Onsager's bound for 32 ions in an anisotropic harmonic trap

32 classical point ions move in three dimensions, each of charge q = 1. A pair at distance r has the energy qq′/r, and the trap gives each particle (x² + y² + 9z²)/2. Enclose the lowest energy E₀.

Bounds are rounded outwards (lower ones down, upper ones up), and the balanced spring constants down. Gaps come from the printed bounds.

Onsager's idea is to smear each charge over a ball of radius a. By Newton's theorem that can only lower the repulsions, and it adds the self-energy 3q²/(5a). The result is a charged fluid, whose energy is convex in its density, so it can't lie below the fluid's equilibrium.

The fluid. A uniform ellipsoid with charge Q = 32 cancels the trap if its semi-axes have the product 3Q/11 = 96/11 and its depolarizing factors are 1/11, 1/11 and 9/11. The semi-axes X, Y, Z = 4.00315, 4.00315, 0.5446 balance spring constants of 0.99999, 0.99999, 8.99993, just below the true ones, which keeps the bound valid. Its energy is 0.9Q² R_F(X², Y², Z²) = 921.6 × 0.3616628 ≈ 333.308, with Carlson's elliptic integral.

Smearing also raises a particle's trap energy by (11/10)qa². The two costs are least at a³ = (3/11)q, when the ball has the fluid's density, and then total 0.9q²/a. So a = 0.6485, and with the unrounded a each particle costs 1.38782. Subtracting 44.410 gives E₀ ≥ 288.89.

The best of 300 numerical descents gives 288.89 ≤ E₀ ≤ 290.73. Smearing adds 2.692 to each of its second moments Σqx², which the table compares with the fluid's.
axis | fluid's edge | farthest particle | fluid's moment | crystal's | smeared crystal's
x | 4.00 | 3.05 | 102.6 | 96.99 | 99.68
y | 4.00 | 3.17 | 102.6 | 96.83 | 99.52
z | 0.54 | 0.00 | 1.898 | 0 | 2.692

Overlapping balls account for 2.7% of the gap (uncertified, from unrounded values): 58 pairs within 1.30, the closest at 1.02. The rest is the smeared crystal's energy above the fluid's. Relative to the correlation energy, 42.58, by which the crystal undercuts the 333.308 of the fluid, the gap is 4.3%. Other shapes, each at its best size, do no better:
smearing | lower bound | gap
hollow spheres | 286.68 | 9.5%
Gaussian clouds | 287.39 | 7.8%

By the virial theorem the trap holds a third of E₀, so in any ground state its energy is between 96.29 and 96.91.